Chiral XY chain in the potential 0.6(1 − cos x) + 0.4(1 − cos 3x)

An infinite classical chain has planar spins at angles xᵢ, and H = Σ [W(xᵢ₊₁ − xᵢ) + V(xᵢ)], with W(d) = 1 − cos(d − a) and V(x) = 0.6(1 − cos x) + 0.4(1 − cos 3x). Bound the least energy per site, E₀, over all configurations and mean twists, for a = 45°, 70°, 100°, 110°, 145° and 155°.

Bounds are rounded outwards (lower ones down, upper ones up). Gaps come from the printed bounds.

Give the link from x to y the energy W(y − x) + (V(x) + V(y))/2 + u(y) − u(x). For any bounded u the last two terms telescope, so the cheapest link bounds E₀ from below. The symmetry (x, y) → (−y, −x) allows an odd u, so take u = Σ bₘ sin mx, with m = 1 to n. A linear program chooses the bₘ, and interval arithmetic on a refined grid, with a bound on the curvature between its points, proves each minimum. By periodicity only |y − x − a| ≤ π matters.

For a = 45°, the trial state, from a search of periodic ones, has every x = 0°. It gives E₀ ≤ 0.29290, while states with mean steps of 51.4° and 60° lie 141% and 145% higher (such comparisons use unrounded energies, and omit rivals with periods over 7 sites, which can lie closer or slightly lower). With u = 0 a cheapest link runs from about −11° to 11°, and changes sin x by 0.38, which a chain cannot do on average. Percentages are relative to the upper bound.

n | bₘ | lower bound | gap
0 | – | 0.155 | 47%
1 | 0.7 | 0.29287 | 0.010%

For a = 70°, the trial state has every x = 0°. It gives E₀ ≤ 0.65798, while states with mean steps of 72° and 51.4° lie 9.4% and 14% higher. With u = 0 a cheapest link runs from about −18° to 18°, and changes sin x by 0.62. A step is skipped if the linear program's unrounded optimum gains under 0.1% on the step before.

n | bₘ | lower bound | gap
0 | – | 0.365 | 45%
1 | 0.39 | 0.552 | 16%
2 | 0.5036, 0.1564 | 0.65247 | 0.84%
3 | – | gains under 0.1% | –
5 | not listed | 0.65790 | 0.012%

For a = 100°, the trial state takes x = 0°, 115.1°, 244.9° and repeats 360° further on, a mean step of 120°. It gives E₀ ≤ 0.64551, while states with mean steps of 102.9° and 90° lie 4.5% and 8.0% higher. With u = 0 a cheapest link runs from about 2° to 107°, and changes sin x by 0.92.

n | bₘ | lower bound | gap
0 | – | 0.437 | 32%
1 | 0.2 | 0.6095 | 5.6%
2 | 0.1843, −0.0171 | 0.6114 | 5.3%
3 | 0.1647, −0.0031, −0.1036 | 0.64410 | 0.22%
5 | not listed | 0.64548 | 0.0046%

For a = 110°, the trial state takes x = 0°, 115.2°, 244.8° and repeats 360° further on, a mean step of 120°. It gives E₀ ≤ 0.60075, while states with mean steps of 102.9° and 90° lie 12% and 21% higher. With u = 0 a cheapest link runs from about 0° to 110°, and changes sin x by 0.94.

n | bₘ | lower bound | gap
0 | – | 0.429 | 29%
1 | 0.1825 | 0.5906 | 1.7%
2 | 0.1636, −0.0199 | 0.59162 | 1.5%
3 | 0.145, −0.021, −0.061 | 0.60066 | 0.015%

For a = 145°, the trial state takes x = 0°, 115.1°, 244.9° and repeats 360° further on, a mean step of 120°. It gives E₀ ≤ 0.67881, while states with mean steps of 144° and 154.3° lie 12% and 17% higher. With u = 0 a cheapest link runs from about −121° to 8°, and changes sin x by 1.0.

n | bₘ | lower bound | gap
0 | – | 0.513 | 24%
1 | 0.12 | 0.6285 | 7.4%
2 | 0.0975, −0.0360 | 0.6324 | 6.8%
3 | 0.1376, −0.0287, 0.1371 | 0.67876 | 0.0074%

For a = 155°, the trial state takes x = 114.9°, 245.1°, 360° and repeats 360° further on, a mean step of 120°. It gives E₀ ≤ 0.76533, while states with mean steps of 144° and 154.3° lie 1.9% and 2.9% higher. With u = 0 a cheapest link runs from about −124° to 10°, and changes sin x by 1.0.

n | bₘ | lower bound | gap
0 | – | 0.569 | 26%
1 | 0.105 | 0.6721 | 12%
2 | 0.080, −0.043 | 0.6752 | 12%
3 | 0.090, −0.062, 0.102 | 0.7435 | 2.9%
5 | not listed | 0.75859 | 0.88%
8 | not listed | 0.76526 | 0.0091%

The lower bounds took 6 s.